Six-state clock model on the stretched triangular lattice, with J₁, J₂ and J₃

The infinite stretched triangular lattice consists of the integer points (x, y) with x + y even, with metric R² = x² + 5y². Each site has an angle φ that is a multiple of 60°, and H = Σ 2J cos(φᵢ − φⱼ), counting each pair once, with couplings labelled by symmetry class.

class | R² | example | pairs per site
1 | 4 | (0,0) to (2,0) | 1
2 | 6 | (0,0) to (1,1) | 2
3 | 14 | (0,0) to (3,1) | 2

Bound the ground-state energy per site, E₀, for (J₁, J₂, J₃) = (3, −1, −1), (6, 1, 2), (4, −3, 1) and (3, 2, −1).

With spatial averages C = ⟨2cos(φᵢ − φⱼ)⟩, the energy per site is E = J₁C₁ + 2J₂C₂ + 2J₃C₃. An inequality that holds in every state of a small cluster can be averaged over all the cluster's symmetry images. That makes it a linear constraint on these moments in any configuration, periodic or not. Below, a, b, c, … are the values on a cluster's sites, in order, and brackets give the classes of their pairs. Each step adds a constraint that the last optimum violates, and minimizes E again. The steps were picked from a wider search, with the final certificate known.

For (3, −1, −1), E = 3C₁ − 2C₂ − 2C₃. Term by term, E ≥ −14 at the moments (C₁, C₂, C₃) = (−2, 2, 2).
On the triangle a (−2,0), b (0,0), c (1,1) [ab in class 1; bc in 2; ac in 3], with [ab] for 2cos(a − b), 2[ab] − [ac] − [bc] ≥ −4 in all 6³ states, so L₁ = 4 + 2C₁ − C₂ − C₃ ≥ 0. It was −4 at the last optimum; now linear programming gives E ≥ −8 at (0, 2, 2).
On the sites of L₁, [ab] − 2[ac] − [bc] ≥ −4 in all 6³ states, so L₂ = 4 + C₁ − C₂ − 2C₃ ≥ 0. It was −2; now E ≥ −22/3 at (−2/3, 2, 2/3).
On the triangle a (0,0), b (2,0), c (1,1) [ab in 1; ac, bc in 2], 2[ab] − [ac] − [bc] ≥ −4 in all 6³ states, so L₃ = 2 + C₁ − C₂ ≥ 0. It was −2/3; now E ≥ −7 at (−1, 1, 1).
On the parallelogram a (0,0), b (2,0), c (−1,1), d (1,1) [ab, cd in 1; ac, ad, bd in 2; bc in 3], 3[ab] − 3[ac] − 2[ad] − 4[bc] − 3[bd] + 3[cd] ≥ −12 in all 6⁴ states, so L₄ = 6 + 3C₁ − 4C₂ − 2C₃ ≥ 0. It was −3; now E ≥ −46/7 at (−10/7, −2/7, 10/7).
On a (−2,0), b (0,0), c (2,0), d (−1,1), e (1,1), add these lines, whose means follow the arrows:
  8[de] + 2([ab] + [bc]) → 12C₁
  −3([ad] + [bd] + [be] + [ce]) → −12C₂
  −5([ae] + [cd]) → −10C₃
Over 6⁵ states the least sum is −26, so L₅ = 13 + 6C₁ − 6C₂ − 5C₃ ≥ 0. It was −1; now E ≥ −45/7 at (−11/7, −5/7, 11/7).
On the sites of L₃, 2[ab] + [ac] + [bc] ≥ −4 in all 6³ states, so L₆ = 2 + C₁ + C₂ ≥ 0. It was −2/7; now E ≥ −19/3 at (−5/3, −1/3, 1).
The certificate is E + 19/3 = (1/3)L₁ + (1/3)L₅ + (1/3)L₆, in which no term is negative. From above, a search of periodic cells suggests φ = 300° where x ≡ 0, 4, 11 mod 18; φ = 240° for 3, 7, 14; φ = 180° for 6, 10, 17; φ = 120° for 2, 9, 13; φ = 60° for 5, 12, 16; otherwise φ = 0° (18-site cell). Per cell 2cos(φᵢ − φⱼ) sums to −30 over 18, −12 over 36 and 36 over 36 pairs, which matches the optimum, so E₀ = −19/3.
Relative to the ordering energy (a uniformly random configuration’s energy minus this one’s), 19/3, the gap went 121%, 26%, 16%, 11%, 3.8%, 1.5%, 0, and dropping one constraint reopens it to 0.48% (L₁), 3.8% (L₅) or 1.5% (L₆). For general couplings the multipliers are (5J₁ − 10J₂ + 24J₃)/3 on L₁, (2J₂ − J₁ − 6J₃)/3 on L₅ and (8J₂ − J₁ − 12J₃)/3 on L₆. Varying J₂ alone, the proof holds for −9/8 ≤ J₂ ≤ −9/10.

For (6, 1, 2), E = 6C₁ + 2C₂ + 4C₃. With L₁ to L₆, E ≥ −20 at (−2, 0, −2).
On the sites of L₁, [ab] + 2[ac] + [bc] ≥ −4 in all 6³ states, so L₇ = 4 + C₁ + C₂ + 2C₃ ≥ 0. It was −2; now E ≥ −16 at (−2, 0, −1).
On the sites of L₁, 2[ab] + [ac] + [bc] ≥ −4 in all 6³ states, so L₈ = 4 + 2C₁ + C₂ + C₃ ≥ 0. It was −1; now E ≥ −14 at (−3/2, 1/2, −3/2).
On the sites of L₄, 4[ab] + [ac] − 2[ad] + 6[bc] + [bd] + 4[cd] ≥ −20 in all 6⁴ states, so L₉ = 10 + 4C₁ + 3C₃ ≥ 0. It was −1/2; now E ≥ −96/7 at (−10/7, 2/7, −10/7).
On the sites of L₅, add:
  8[de] + 2([ab] + [bc]) → 12C₁
  3([ad] + [bd] + [be] + [ce]) → 12C₂
  5([ae] + [cd]) → 10C₃
Over 6⁵ states the least sum is −26, so L₁₀ = 13 + 6C₁ + 6C₂ + 5C₃ ≥ 0. It was −1; now E ≥ −27/2 at (−25/16, 7/16, −5/4).
On the sites of L₅, add:
  [ab] + [bc] + [de] → 3C₁
  [ae] + [cd] → 2C₃
Over 6⁵ states the least sum is −7, so L₁₁ = 7 + 3C₁ + 2C₃ ≥ 0. It was −3/16; now E ≥ −40/3 at (−5/3, 1/3, −1).
The certificate is E + 40/3 = (2/3)L₃ + (4/9)L₁₀ + (8/9)L₁₁. Take φ = 240° where x ≡ 0 mod 9; φ = 120° for 6; φ = 0° for 3; φ = 300° for 4, 8; φ = 180° for 1, 5; otherwise φ = 60° (9-site cell). Per cell 2cos(φᵢ − φⱼ) sums to −15 over 9, 6 over 18 and −18 over 18 pairs, which matches the optimum, so E₀ = −40/3.
Relative to the ordering energy, 40/3, the gap went 50%, 20%, 5.0%, 2.9%, 1.3%, 0, and dropping one constraint reopens it to 2.0% (L₁₀) or 1.3% (L₁₁). Dropping just L₃ costs nothing. As C₃ = −1 − 2L₃ − (1/3)L₁₀ + (4/3)L₁₁, any configuration within ε of E₀ has −1 − 3ε ≤ C₃ ≤ −1 + (3/2)ε.

For (4, −3, 1), E = 4C₁ − 6C₂ + 2C₃. With L₁ to L₁₁, E ≥ −16 at (0, 2, −2).
On the sites of L₃, 2[ab] − 3[ac] − 3[bc] ≥ −8 in all 6³ states, so L₁₂ = 4 + C₁ − 3C₂ ≥ 0. It was −2; now E ≥ −14 at (−1, 1, −2).
The certificate is E + 14 = 3L₃ + L₁₂ + 2(2 + C₃). Take φ = 300° where x ≡ 0 mod 6; φ = 240° for 1; φ = 180° for 2; φ = 120° for 3; φ = 60° for 4; otherwise φ = 0° (6-site cell). Per cell 2cos(φᵢ − φⱼ) sums to −6 over 6, 12 over 12 and −24 over 12 pairs, which matches the optimum, so E₀ = −14.
Relative to the ordering energy, 14, the gap went 14%, 0, and dropping one constraint reopens it to 14% (L₁₂). Dropping just L₃ costs nothing. For general couplings the multipliers are (3J₁ + 2J₂)/2 on L₃, (−J₁ − 2J₂)/2 on L₁₂ and 2J₃ on (2 + C₃). Varying J₃ alone, the proof holds for J₃ ≥ 0.

For (3, 2, −1), E = 3C₁ + 4C₂ − 2C₃. With L₁ to L₁₂, E ≥ −12 at (0, −2, 2).
On the sites of L₁, −[ab] − 2[ac] + [bc] ≥ −4 in all 6³ states, so L₁₃ = 4 − C₁ + C₂ − 2C₃ ≥ 0. It was −2; now E ≥ −11 at (−1, −1, 2).
The certificate is E + 11 = (7/2)L₆ + (1/2)L₁₃ + (2 − C₃). Take φ = 300° where x ≡ 0 mod 3; φ = 180° for 1; otherwise φ = 60° (3-site cell). Per cell 2cos(φᵢ − φⱼ) sums to −3 over 3, −6 over 6 and 12 over 6 pairs, which matches the optimum, so E₀ = −11.
Relative to the ordering energy, 11, the gap went 9.1%, 0, and dropping one constraint reopens it to 58% (L₆) or 9.1% (L₁₃). The simpler choice of φ = 300° where x − y ≡ 0 mod 4; otherwise φ = 120° (2-site cell) has moments (−2, 0, 0), so the certificate's nonzero terms are L₁₃ = 6 and 2 − C₃ = 2, and it lies (1/2)·6 + 2 = 5 above the lower bound.

The searches whose results were kept took 10 s.